Casimir inequalities for a spin-½ Heisenberg strip with five sites and three triangles per cell

Each cell n ∈ ℤ has spins aₙ, bₙ, cₙ, dₙ and fₙ of length ½ (ħ = 1), and

H = Σₙ [2 (aₙ·bₙ + dₙ·fₙ + aₙ·cₙ + cₙ·dₙ) + aₙ·dₙ + bₙ·cₙ + cₙ·fₙ + dₙ·aₙ₊₁].

Bound the ground-state energy per cell, e, in exact rationals by adding angular momenta.

Bounds and percentage ranges are rounded outwards (lower ends down, upper ends up), but a fraction's decimal after ≈ is rounded to the nearest. The gap and percentages come from the printed bounds.

Averaged over n, let x = ⟨aₙ·bₙ + dₙ·fₙ⟩/2, y = ⟨aₙ·cₙ + cₙ·dₙ⟩/2, z = ⟨aₙ·dₙ⟩, u = ⟨bₙ·cₙ + cₙ·fₙ⟩/2 and v = ⟨dₙ·aₙ₊₁⟩, so that e = 4x + 4y + z + 2u + v. A block here is two groups of spins, with one coupling inside each and one between them. The pairs in a group of total length A add up to [A(A + 1) − Σs(s + 1)]/2, and groups of lengths A ≥ B have a scalar product in [−B(A + 1), AB]. A block's lowest level, averaged over its images under the lattice's symmetries, is a linear inequality on the means, and a linear program combines these.

Single bonds give x ≥ −3/4, y ≥ −3/4, z ≥ −3/4, u ≥ −3/4 and v ≥ −3/4, so e ≥ −3 − 3 − 3/4 − 3/2 − 3/4 = −9.

Blocks of three spins:
- (a₁ + b₁ + c₁)² ≥ 3/4 (spin ½ or more) puts its three pairs' sum at or above (3/4 − 3×3/4)/2, so x + y + u ≥ −3/4 (the last optimum had −9/4).
- d₁·(f₁ + a₂) ≥ −½×(1 + 1), so x + v ≥ −1 (was −3/2).
- (a₁ + c₁ + d₁)² ≥ 3/4 (spin ½ or more) puts its three pairs' sum at or above (3/4 − 3×3/4)/2, so 2y + z ≥ −3/4 (was −9/4).
Then e = x + 2(x + y + u) + (x + v) + (2y + z) ≥ −3/4 − 3/2 − 1 − 3/4 = −4. An optimal point is x = −3/4, y = −1/4, z = −1/4, u = 1/4, v = −1/4. Such blocks of four, five or six gain nothing in x, y, z, u and v alone.

Bring in the uncoupled p = ⟨aₙ·fₙ + bₙ·dₙ⟩/2, which must cancel in the end:
- With b₁ + c₁ + d₁ of length ½ or 3/2, 3 a₁·(b₁ + c₁ + d₁) + b₁·c₁ + b₁·d₁ + c₁·d₁ is at least −9/4 − 3/4 = −3 or −15/4 + 3/4 = −3, so 3x + 4y + 3z + u + p ≥ −3.
- d₁·(c₁ + f₁ + a₂) ≥ −½×(3/2 + 1), so x + y + v ≥ −5/4.
- With c₁ + d₁ of length 0 or 1, −2 b₁·(c₁ + d₁) + c₁·d₁ is at least 0 − 3/4 = −3/4 or −1 + 1/4 = −3/4, so y − 2u − 2p ≥ −3/4.
Then e = (1/3)(3x + 4y + 3z + u + p) + 2(x + y + u) + (1/2)(x + y + v) + (1/2)(x + v) + (1/6)(y − 2u − 2p) ≥ −1 − 3/2 − 5/8 − 1/2 − 1/8 = −15/4 = −3.75. An optimal point is x = −1/2, y = −1/4, z = −1/4, u = 0, v = −1/2, p = 1/4.

Bring in the uncoupled q = ⟨dₙ·bₙ₊₁ + fₙ·aₙ₊₁⟩/2, r = ⟨cₙ·aₙ₊₁ + dₙ·cₙ₊₁⟩/2 and t = ⟨aₙ·aₙ₊₁ + dₙ·dₙ₊₁⟩/2, which must cancel in the end:
- With a₁ + c₁ + f₁ + a₂ of length 0, 1 or 2, 4 d₁·(a₁ + c₁ + f₁ + a₂) + a₁·c₁ + a₁·f₁ + a₁·a₂ + c₁·f₁ + c₁·a₂ + f₁·a₂ is at least 0 − 3/2 = −3/2, −4 − 1/2 = −9/2 or −6 + 3/2 = −9/2, so 4x + 5y + 4z + u + 4v + p + q + r + t ≥ −9/2.
- With a₁ + d₁ of length 0 or 1, 2 (a₁ + d₁)·(b₁ + c₁ + f₁) + 5 a₁·d₁ is at least 0 − 15/4 = −15/4 or −5 + 5/4 = −15/4, so 4x + 4y + 5z + 4p ≥ −15/4.
- With c₁ + f₁ + a₂ of length ½ or 3/2, 3 d₁·(c₁ + f₁ + a₂) + c₁·f₁ + c₁·a₂ + f₁·a₂ is at least −9/4 − 3/4 = −3 or −15/4 + 3/4 = −3, so 3x + 3y + u + 3v + q + r ≥ −3.
- With a₁ + b₁ of length 0 or 1, −2 d₁·(a₁ + b₁) + a₁·b₁ is at least 0 − 3/4 = −3/4 or −1 + 1/4 = −3/4, so x − 2z − 2p ≥ −3/4.
- With a₁ + c₁ of length 0 or 1, −2 a₂·(a₁ + c₁) + a₁·c₁ is at least 0 − 3/4 = −3/4 or −1 + 1/4 = −3/4, so y − 2r − 2t ≥ −3/4.
- With c₁ + f₁ of length 0 or 1, −2 a₂·(c₁ + f₁) + c₁·f₁ is at least 0 − 3/4 = −3/4 or −1 + 1/4 = −3/4, so u − 2q − 2r ≥ −3/4.
- f₁·a₂ ≤ ½×½, so q ≤ 1/4.
Then e = (5/22)(4x + 5y + 4z + u + 4v + p + q + r + t) + (2/11)(4x + 4y + 5z + 4p) + (41/22)(x + y + u) + (1/33)(3x + 3y + u + 3v + q + r) + (9/22)(x − 2z − 2p) + (3/44)(y − 2u − 2p) + (5/44)(y − 2r − 2t) + (1/66)(u − 2q − 2r) − (5/22)q ≥ −45/44 − 15/22 − 123/88 − 1/11 − 27/88 − 9/176 − 15/176 − 1/88 − 5/88 = −163/44 ≈ −3.7045. An optimal point is x = −31/44, y = −1/4, z = −1/44, u = 9/44, v = −3/11, p = 1/22, q = 1/4, r = 5/22, t = 1/44.

All two-group blocks of up to six among seven consecutive spins (ordered a₁, b₁, c₁, d₁, f₁, a₂, …), with 19 unknowns, give e ≥ −37/10 = −3.7 from 9 inequalities, a separate certificate that is not printed. The uncoupled p, q, r and t were picked with hindsight, by trying subsets of the means in this program's certificate.

From above, take products of blocks in which two groups at full length are coupled to their least total spin. The projection theorem gives the moments, and a bond between blocks has their product. Periods of 1 and 2 cells were searched.
- Single spins, repeated every cell: point a₁, f₁ up and b₁, c₁, d₁ down. Then x = −1/4, y = (1/4 − 1/4)/2 = 0, z = −1/4, u = (1/4 − 1/4)/2 = 0 and v = −1/4, so e ≤ −3/2 = −1.5.
- Pairs, repeated every cell: couple a₁ with b₁ to a singlet, so that ⟨a₁·b₁⟩ = −3/4; likewise d₁ with f₁; point c₁ up. Then x = −3/4, y = 0, z = 0, u = 0 and v = 0, so e ≤ −3.
- Up to five spins, repeated every two cells: couple b₁ + c₁ (spin 1) with a₁ to total spin ½, pointing up, so that, for example, ⟨a₁·b₁⟩ = −1/2, ⟨bᶻ₁⟩ = 1/3 and ⟨aᶻ₁⟩ = −1/6; likewise c₂ + f₂ with d₂, pointing down; couple d₁ with f₁ to a singlet, so that ⟨d₁·f₁⟩ = −3/4; likewise a₂ with b₂. Then x = (−2×1/2 − 2×3/4)/4 = −5/8, y = (2×0 − 2×1/2)/4 = −1/4, z = 0, u = (2×1/4 + 2×0)/4 = 1/8 and v = (0 − 1/36)/2 = −1/72, so e ≤ −235/72 ≈ −3.2639.

Numerically, locally translation-invariant density matrices on 11 spins certify e ≥ −3.4375 (0.7 s for the best cluster tried), and a matrix-product state of bond dimension 32 certifies e ≤ −3.4303 (2 s). The gap between the rational bounds −37/10 (from all two-group blocks) and −235/72 is 0.436, about 13% of |e| ≈ 3.4303. By the numerical bounds, the rational lower bound's own error is 60 to 62% of that gap.

The matrix-product state has x = −0.6210, y = −0.3046, z = 0.0199, u = 0.1896, v = −0.1269, p = −0.0208, q = 0.1266, r = 0.1138 and t = −0.0304 (uncertified). Its excess over −163/44 is the sum of each inequality's slack times its multiplier:

inequality | slack | multiplier | product
4x + 5y + 4z + u + 4v + p + q + r + t ≥ −9/2 | 0.4438 | 5/22 | 0.1009
4x + 4y + 5z + 4p ≥ −15/4 | 0.0639 | 2/11 | 0.0116
x + y + u ≥ −3/4 | 0.0140 | 41/22 | 0.0261
3x + 3y + u + 3v + q + r ≥ −3 | 0.2725 | 1/33 | 0.0083
x − 2z − 2p ≥ −3/4 | 0.1308 | 9/22 | 0.0535
y − 2u − 2p ≥ −3/4 | 0.1078 | 3/44 | 0.0074
y − 2r − 2t ≥ −3/4 | 0.2786 | 5/44 | 0.0317
u − 2q − 2r ≥ −3/4 | 0.4588 | 1/66 | 0.0070
q ≤ 1/4 | 0.1234 | 5/22 | 0.0280

These products, from the rounded means, add up to 0.2745.

With coupling J on the z, u and v bonds, e = 4x + 4y + Jz + 2Ju + Jv. Keep to coupled pairs. Other blocks then matter too:
- a₁·(b₁ + c₁) ≥ −½×(1 + 1), so x + y ≥ −1.
- a₁·(b₁ + d₁) ≥ −½×(1 + 1), so x + z ≥ −1.
- d₁·(a₁ + f₁ + a₂) ≥ −½×(3/2 + 1), so x + z + v ≥ −5/4.
- d₁·(a₁ + a₂) ≥ −½×(1 + 1), so z + v ≥ −1.
- c₁·(b₁ + f₁) ≥ −½×(1 + 1), so u ≥ −1/2.

J | optimal x, y, z, u, v | e ≥
0 to 4/3 | −3/4, −1/4, −1/4, 1/4, −1/4 | −4
4/3 to 2 | −1/4, −1/4, −1/4, −1/4, −3/4 | −2 − (3/2)J
2 to 8 | −1/4, 0, −3/4, −1/2, −1/4 | −1 − 2J